Can H₆⁵⁺ as a triangle with spokes hold together at any size?

Nuclei 1–3 (charge 1) are at height z = 0, 0.6a from the z axis, at azimuths 0°, 120° and 240°; nuclei 4–6 (charge 1) are at height z = 0, 1.4a from the z axis, at azimuths 0°, 120° and 240°. They are held fixed. An electron in ℝ³, at distances r₁, …, r₆ from them, has H = −½Δ − 1/r₁ − … − 1/r₆ in atomic units. Does its ground energy E(a), plus the nuclear repulsion, ever fall below hydrogen's −0.5? If the charges are multiplied by t, below which t* does some size fall under the scaled atom's −0.5t²?

Bounds are rounded outwards (lower ones down, upper ones up), with coefficients of −1/a² rounded up and sizes after "up to" rounded down. The gap comes from the printed bounds.

The point group D₃h makes the sites within {1–3} and {4–6} equivalent. The repulsion is u/a with u = 3/0.8 + 3/1.04 + 6/1.78 + 3/2.42, which with exact distances is between 11.2 and 11.3. So H₆⁵⁺ can be bound only where B = a(−0.5 − E) exceeds u.

Large a. For any vector field F, ‖∇ψ + Fψ‖² ≥ 0 shows that E is above the least value of W = potential + ½div F − ½F². Take F radial, of size Z(1 − r²/(0.4a)²), within 0.4a of each nucleus Z, and zero elsewhere. There the other charges Z′, at distances xa, attract by at most Φ/a + Gr/a², with Φ = Σ Z′/x and G = Σ Z′/(x(x − 0.4)). So W ≥ −Z²/2 − Φ/a − Gr/a² + (Z²r²/2 − 2Zr)/(0.4a)². Minimizing over r leaves −Z²/2 − Φ/a − (2 + 0.16G/Z)²/(0.32a²). Outside, W is harmonic, and it jumps up on leaving a sphere, so it is no lower. With exact distances and Φ and G rounded up, E is above the least of these:
site 1: Φ = 1/0.8 + 2/1.04 + 2/1.78 ≈ 4.3 and G = 1/(0.8×0.4) + 2/(1.04×0.639) + 2/(1.78×1.38) ≈ 6.96, giving −0.5 − 4.3/a − 30.3/a²;
site 4: Φ = 1/0.8 + 2/1.78 + 2/2.42 ≈ 3.2 and G = 1/(0.8×0.4) + 2/(1.78×1.38) + 2/(2.42×2.02) ≈ 4.35, giving −0.5 − 3.2/a − 22.8/a².

Small a. E rises with a (Lieb–Simon) from the united atom's −18, so B ≤ u up to a = 11.2/17.5 ≥ 0.64. Birman–Schwinger floors carry that on. They keep 3 shells of Sturmians a site, and overstate the attraction by giving all later shells the next one's strength, 1/4:
E(0.64) ≥ −6.38 covers a ≤ 11.2/5.88, so up to 1.9.
E(1.9) ≥ −3.19 covers a ≤ 11.2/2.69, so up to 4.1.
E(4.1) ≥ −2.55 covers a ≤ 11.2/2.05, so up to 5.4.
From 5.4 on, the large-a formula gives B ≤ 10.0 ≤ 11.2. So no size of this H₆⁵⁺ is bound. With 1 and 2 shells the steps only get to 1.9 and 3.6. It takes 3 steps with 3 shells (30 ms) and 2 steps with 4 shells (20 ms).

Charges times t, at size a/t, have t² times the energy and t³ times the repulsion, so t* = sup B/u. (Below it the cluster beats one atom and bare nuclei, though it may still break up in other ways.) The floors below use 17 shells. Between rows E rises, and a²E lies above its chord, being a minimum of functions linear in a. That gives a ceiling on B throughout the stretch from the row before. The last column, from Gaussians, is uncertified.
a | E ≥ | B ≤ | B ≤, throughout | B ≈
0.6 | −6.584 | 3.66 | 3.96 | 3.65
1.2 | −4.108 | 4.33 | 4.33 | 4.33
1.8 | −3.039 | 4.58 | 4.58 | 4.57
2.4 | −2.437 | 4.65 | 4.65 | 4.64
3 | −2.051 | 4.66 | 4.67 | 4.65
3.6 | −1.784 | 4.63 | 4.66 | 4.61
4.8 | −1.443 | 4.53 | 4.63 | 4.50
6 | −1.244 | 4.47 | 4.54 | 4.40
7.2 | −1.120 | 4.47 | 4.50 | 4.35
9.6 | −0.9802 | 4.61 | 4.65 | 4.31
12 | −0.9089 | 4.91 | 4.91 | 4.30
14.4 | −0.8700 | 5.33 | 5.33 | 4.30
18 | −0.8325 (large-a formula) | 5.99 | 5.99 | 4.30
Beyond 18, the large-a formula gives B ≤ 5.99. At a = 2.4 a Sturmian trial function has E ≤ −2.433, so B reaches 4.63. The ceiling 5.99 comes from 14.4 ≤ a ≤ 18, where B is really about 4.30, so most of the slack there is in the floors. So 4.63/11.3 ≤ t* ≤ 5.99/11.2, or t* is in [0.409, 0.535], a gap of 31% of the lower end.